One electron on the bare nuclei of C₃H₅N (SMILES CCC#N)

The 9 nuclei of C₃H₅N are fixed by this idealized Z-matrix, in bohr and degrees:
C1
C2 C1 2.85
C3 C2 2.75 C1 111
N4 C3 2.2 C2 180
H5 C1 2.05 C2 111 C3 −60
H6 C1 2.05 C2 111 C3 60
H7 C1 2.05 C2 110 C3 180
H8 C2 2.05 C1 109 H5 180
H9 C2 2.05 C1 109 H5 60
One nonrelativistic electron in ℝ³ has H = −½Δ − Σ Zᵢ/rᵢ in atomic units. We enclose the deepest levels of this ion, C₃H₅N²⁹⁺.

Bounds are rounded outwards (lower ones down, upper ones up). Percentages come from the printed numbers.

Near a nucleus Z, the other 8 attract by Φ + U₁ + U₂ + …, where the multipole Uₗ has the angular mean square (Mₗrˡ)²/(2l+1), so M₁ is the field. Its 1s level should be near e = −Z²/2 − Φ. Distances are shown rounded, but all sums use them unrounded.
C1: Φ = 6/2.85 + 6/4.62 + 7/6.54 + 3×1/2.05 + 2×1/4.02 ≈ 6.437, so e ≈ −24.437. The fields, 0.74 from C2, 0.28 from C3, 0.24 from H5, 0.24 from H6 and 4 more, combine to M₁ = 0.976; M₂ = 0.218 and M₃ = 0.198.
C2: Φ = 6/2.85 + 6/2.75 + 7/4.95 + 2×1/4.06 + 1/4.04 + 2×1/2.05 ≈ 7.417, so e ≈ −25.417. The fields, 0.79 from C3, 0.74 from C1, 0.29 from N4, 0.24 from H8 and 4 more, combine to M₁ = 0.860; M₂ = 0.244 and M₃ = 0.245.
C3: Φ = 6/4.62 + 6/2.75 + 7/2.2 + 2×1/5.12 + 1/6.39 + 2×1/3.93 ≈ 7.720, so e ≈ −25.720. The fields, 1.4 from N4, 0.79 from C2, 0.28 from C1, 0.065 from H8 and 4 more, combine to M₁ = 0.310; M₂ = 1.00 and M₃ = 0.190.
N4: Φ = 6/6.54 + 6/4.95 + 6/2.2 + 2×1/6.70 + 1/8.44 + 2×1/5.94 ≈ 5.611, so e ≈ −30.111. The fields, 1.2 from C3, 0.24 from C2, 0.14 from C1, 0.028 from H8 and 4 more, combine to M₁ = 1.72; M₂ = 0.642 and M₃ = 0.269.

Cutting space into disjoint balls and their exterior, with Neumann conditions, lowers every level. For a nucleus alone in a ball of radius d, the slopes of hydrogen's regular s and p solutions at Zd give floors, in units of Z²: N (d = 0.8) has its first two levels above −0.503×49 and −0.181×49; C (d = 0.9) has its first two levels above −0.504×36 and −0.183×36; H (d = 0.6) has no level under −2.557. In C3's ball the others attract by at most Σ Z/(distance − 0.9) ≈ 6/3.72 + 6/1.85 + 7/1.3 + 2×1/4.22 + 1/5.49 + 2×1/3.03, which rounds up to 11.6. The exterior's potential is harmonic, so it is lowest on some ball's surface. For each ball, here are that attraction, the floors under its first two levels, and the floor under the potential on its surface.
ball | others | first | second | surface
C1 | 9.2 | −27.4 | −15.8 | −15.9
C2 | 10.8 | −29.0 | −17.4 | −17.5
C3 | 11.6 | −29.8 | −18.2 | −18.3
N4 | 7.7 | −32.4 | −16.6 | −16.5
H8 (the worst H) | 10.1 | −12.7 | – | −11.8
So at most 4 levels lie under ρ = −18.3, set by C3's surface, and the ground energy is at least −32.4, against −450 for the united atom.

With that count, Temple's lower bound lies about σ²/(−18.3 − e) under the energy of a trial function with variance σ². A plain 1s has σ² ≈ M₁²/Z² + 9M₂²/2Z⁴ + 45M₃²/Z⁶. The factor 1 + Σ Uₗ(1/(lZ²) + r/((l+1)Z)), over l ≤ L, cancels those multipoles and gains about 9M₁²/4Z⁴ + 15M₂²/2Z⁶ + 525M₃²/8Z⁸.
C1: σ² ≈ 0.976²/36 + 0.218²/288 + 0.198²/1037 ≈ 0.027, and with every remainder bounded it is at most 0.027, costing 0.027/6.14 = 0.0044. Polarizing gains 0.0017 + 7.6×10⁻⁶ + 1.5×10⁻⁶, and leaves σ² ≤ 0.00035, 8.8×10⁻⁵, 3.8×10⁻⁵ for L = 1, 2, 3.
C2: σ² ≈ 0.860²/36 + 0.244²/288 + 0.245²/1037 ≈ 0.021, and with every remainder bounded it is at most 0.022, costing 0.022/7.12 = 0.0031. Polarizing gains 0.0013 + 9.6×10⁻⁶ + 2.3×10⁻⁶, and leaves σ² ≤ 0.00033, 9.8×10⁻⁵, 2.5×10⁻⁵ for L = 1, 2, 3.
C3: σ² ≈ 0.310²/36 + 1.00²/288 + 0.190²/1037 ≈ 0.0062, and with every remainder bounded it is at most 0.0064, costing 0.0064/7.42 = 0.00086. Polarizing gains 0.00017 + 0.00016 + 1.4×10⁻⁶, and leaves σ² ≤ 0.0038, 0.00011, 4.9×10⁻⁵ for L = 1, 2, 3.
N4: σ² ≈ 1.72²/49 + 0.642²/534 + 0.269²/2614 ≈ 0.061, and with every remainder bounded it is at most 0.062, costing 0.062/11.8 = 0.0053. Polarizing gains 0.0028 + 2.6×10⁻⁵ + 8.2×10⁻⁷, and leaves σ² ≤ 0.0012, 0.00012, 7.5×10⁻⁵ for L = 1, 2, 3.

Lehmann's method treats the 4 functions together: if (H−λ)(H−ρ) is negative on the span of m of them, m levels lie between λ and ρ. Terms between sites are bounded by Cauchy–Schwarz. This and Ritz's upper bounds take 0.4 s of interval arithmetic. The table has each level's enclosure without polarization, its widths before rounding as L grows, and the best enclosure.
level | near | L=0 | widths at L=1, 2, 3 | best | width/Φ
1 | N4 | [−30.1161, −30.1108] | 0.0001, 9×10⁻⁶, 6×10⁻⁶ | [−30.113667, −30.113660] | 0.0001%
2 | C3 | [−25.72084, −25.71997] | 0.0005, 2×10⁻⁵, 1×10⁻⁵ | [−25.72032, −25.72030] | 0.0003%
3 | C2 | [−25.4195, −25.4165] | 5×10⁻⁵, 1×10⁻⁵, 5×10⁻⁶ | [−25.417837, −25.417831] | 8×10⁻⁵%
4 | C1 | [−24.4419, −24.4374] | 6×10⁻⁵, 1×10⁻⁵, 6×10⁻⁶ | [−24.439103, −24.439095] | 0.0001%

The C levels spread over at least 1.28, from C3 up to C1. To more digits N4's e is in [−30.1108528, −30.1108527], so level 1 lies between 0.00280 and 0.00282 below it. The balls' −32.4 was 7.6% too low.